Free energy of the three-state Potts ferromagnet on the corner-sharing octahedral lattice with two types of bond

The infinite corner-sharing octahedral lattice has sites A, B and C in each cell (x,y,z). With a bare letter meaning cell 0, the bonds of type 1 are the translates of A–B, A–B(−1,0,0), A–B(0,0,−1), A–B(−1,0,−1), A–C, A–C(0,−1,0), A–C(0,0,−1), A–C(0,−1,−1), B–C(1,0,0) and B–C(0,−1,0); those of type 2 are the translates of B–C and B–C(1,−1,0). Each site has one of the colours a, b, c, and δᵢⱼ is 1 for equal colours and 0 otherwise. The Boltzmann weight has a factor (6/5)^δᵢⱼ for each bond of type 1 and (4/3)^δᵢⱼ for each bond of type 2. Z sums these weights on a box of N sites with free boundaries. Bound p = lim (ln Z)/N, which is −βf per site.

Bounds are rounded outwards (lower ones down, upper ones up). Gaps and percentages come from the printed numbers.

The best product state found is uniform. By Gibbs–Bogoliubov, p is at least any state's entropy plus its mean log weight, here ln 3 + (10/9) ln(6/5) + (2/9) ln(4/3), so p ≥ 1.3651.

Order the sites by z, then y, then x, then letter, and write the weight as a product of one factor W per site, which depends on that site and on a few earlier ones, its shield. Summing over the last site turns its W into a number R(shield), and so on backwards, so each site multiplies Z by between min R and max R. Moving a positive factor from some sites in one W to their translates in another leaves p unchanged, and can make R more even. Each site is numbered 0, and its shield 1, 2, … is the first k of its list, but always includes those before the semicolon, with which it interacts.
A: B(−1,0,0), C(0,−1,0), C(0,0,−1), B(0,0,−1), B(−1,0,−1), C(0,−1,−1); C(1,−1,0), C(−1,0,0), B(0,1,−1)
B: A, C(1,−1,0), C(0,−1,0); B(−1,0,0), C(1,0,−1), B(1,0,−1), B(0,0,−1), C(1,−1,−1), C(2,−1,0)
C: B, A, B(−1,0,0); C(−1,0,0), B(−1,1,−1), B(0,1,−1), C(0,1,−1), C(0,0,−1), C(0,−1,0)
Shield states are listed up to permuting the colours.

With nothing moved, only the sites that interact with site 0 matter.
A: W = (6/5)^(δ₀₁ + δ₀₂ + δ₀₃ + δ₀₄ + δ₀₅ + δ₀₆). The 122 sums run from R(aabbcc) = 3×1.440 = 4.320 to R(aaaaaa) = 2.986 + 2 = 4.986.
B: W = (6/5)^(δ₀₁ + δ₀₃) · (4/3)^δ₀₂, so R(aaa) = 48/25 + 2 = 98/25, R(aab) = R(abb) = 8/5 + 6/5 + 1 = 19/5, R(aba) = 36/25 + 4/3 + 1 = 283/75, R(abc) = 2×6/5 + 4/3 = 56/15.
C: W = (6/5)^(δ₀₂ + δ₀₃) · (4/3)^δ₀₁, so R(aaa) = 48/25 + 2 = 98/25, R(aab) = R(aba) = 8/5 + 6/5 + 1 = 19/5, R(abb) = 4/3 + 36/25 + 1 = 283/75, R(abc) = 4/3 + 2×6/5 = 56/15.
Hence, rounding outwards, 4.320 × 56/15 × 56/15 ≤ e^(3p) ≤ 4.986 × 98/25 × 98/25, and 1.365 ≤ p ≤ 1.447.

At k = 3, move factors from 4,6 of A to 0,3 of B; 3,4 of A to 0,1 of C; 3,5 of A to 0,3 of C; 1,3 of B to 0,2 of A and 1,2 of C to 0,1 of B.
A: W = (6/5)^(δ₀₁ + δ₀₂ + δ₀₃ + δ₀₄ + δ₀₅ + δ₀₆) · (35/36)^(δ₃₅ + δ₄₆) · (25/26)^δ₃₄ · (58/57)^δ₀₂. The 122 sums run from R(abcccc) = 1.0906 + 1.1098 + 1.8846 = 4.085 to R(aaabaa) = 2.462 + 1.167 + 0.972 = 4.601.
B: W = (6/5)^(δ₀₁ + δ₀₃) · (4/3)^δ₀₂ · (36/35)^δ₀₃ · (57/58)^δ₁₃ · (42/41)^δ₀₁, so R(aaa) = 1.988 + 2×0.983 = 3.954, R(aab) = 1.639 + 1.234 + 1 = 3.873, R(aba) = 1.491 + 1.310 + 0.983 = 3.784, R(abb) = 1.229 + 1.646 + 1 = 3.875, R(abc) = 1.2293 + 1.3333 + 1.2343 ≈ 3.797.
C: W = (6/5)^(δ₀₂ + δ₀₃) · (4/3)^δ₀₁ · (26/25)^δ₀₁ · (36/35)^δ₀₃ · (41/42)^δ₁₂, so R(aaa) = 2.005 + 2×0.976 = 3.957, R(aab) = 1.624 + 1.205 + 0.976 = 3.805, R(aba) = 1.712 + 1.200 + 1 = 3.912, R(abb) = 1.387 + 1.481 + 1 = 3.868, R(abc) = 1.387 + 1.200 + 1.234 = 3.821.
Hence, rounding outwards, 4.085 × 3.784 × 3.805 ≤ e^(3p) ≤ 4.601 × 3.954 × 3.958, and 1.358 ≤ p ≤ 1.426.

Next, arbitrary moved factors are optimized for each side separately, the lower one by a local search. The upper bound is then the Markov entropy decomposition, which replaces the entropy per site by that of a site given its shield. Gaps are relative to Δ = p − 1.3651, the gain over uniformly random states, which is 0.0214 at the midpoint of the best bounds.
k | shield states | p ≥ | p ≤ | gap/Δ | time
3 | 132 | 1.370 | 1.415 | 210% | 0.2 s
4 | 150 | 1.374 | 1.405 | 145% | 0.2 s
5 | 204 | 1.375 | 1.405 | 140% | 0.2 s
6 | 366 | 1.376 | 1.404 | 131% | 0.2 s
7 | 1,095 | 1.380 | 1.394 | 65% | 0.4 s
8 | 3,282 | 1.3826 | 1.3923 | 45% | 1 s
9 | 9,843 | 1.3842 | 1.3887 | 21% | 5 s

Adding B(0,1,−1) for A, C(2,−1,0) for B and C(0,−1,0) for C at k = 9 divides the gap by 2.2. The Bethe approximation, 1.3840, lies 0.93% of Δ below the best lower bound. At k = 6, the upper bound is 1.447 with nothing moved, no better with one-site factors, 1.405 with pairs and 1.404 with triples, as with all factors.

The local distribution that attains the k = 9 upper bound has, uncertified, ⟨δᵢⱼ⟩ = 0.395 on type 1 and ⟨δᵢⱼ⟩ = 0.421 on type 2, against 0.333 and 0.333 in the product state. With the weight (4/3)^(δᵢⱼ) changed to w^(δᵢⱼ), the bounds on p are these.
w | product state ≥ | k = 6 ≥ | k = 6 ≤
11/10 | 1.322 | 1.329 | 1.351
6/5 | 1.341 | 1.350 | 1.374
5/4 | 1.350 | 1.360 | 1.386
4/3 | 1.365 | 1.376 | 1.404
3/2 | 1.391 | 1.407 | 1.441
5/3 | 1.414 | 1.437 | 1.476
5/2 | 1.504 | 1.566 | 1.628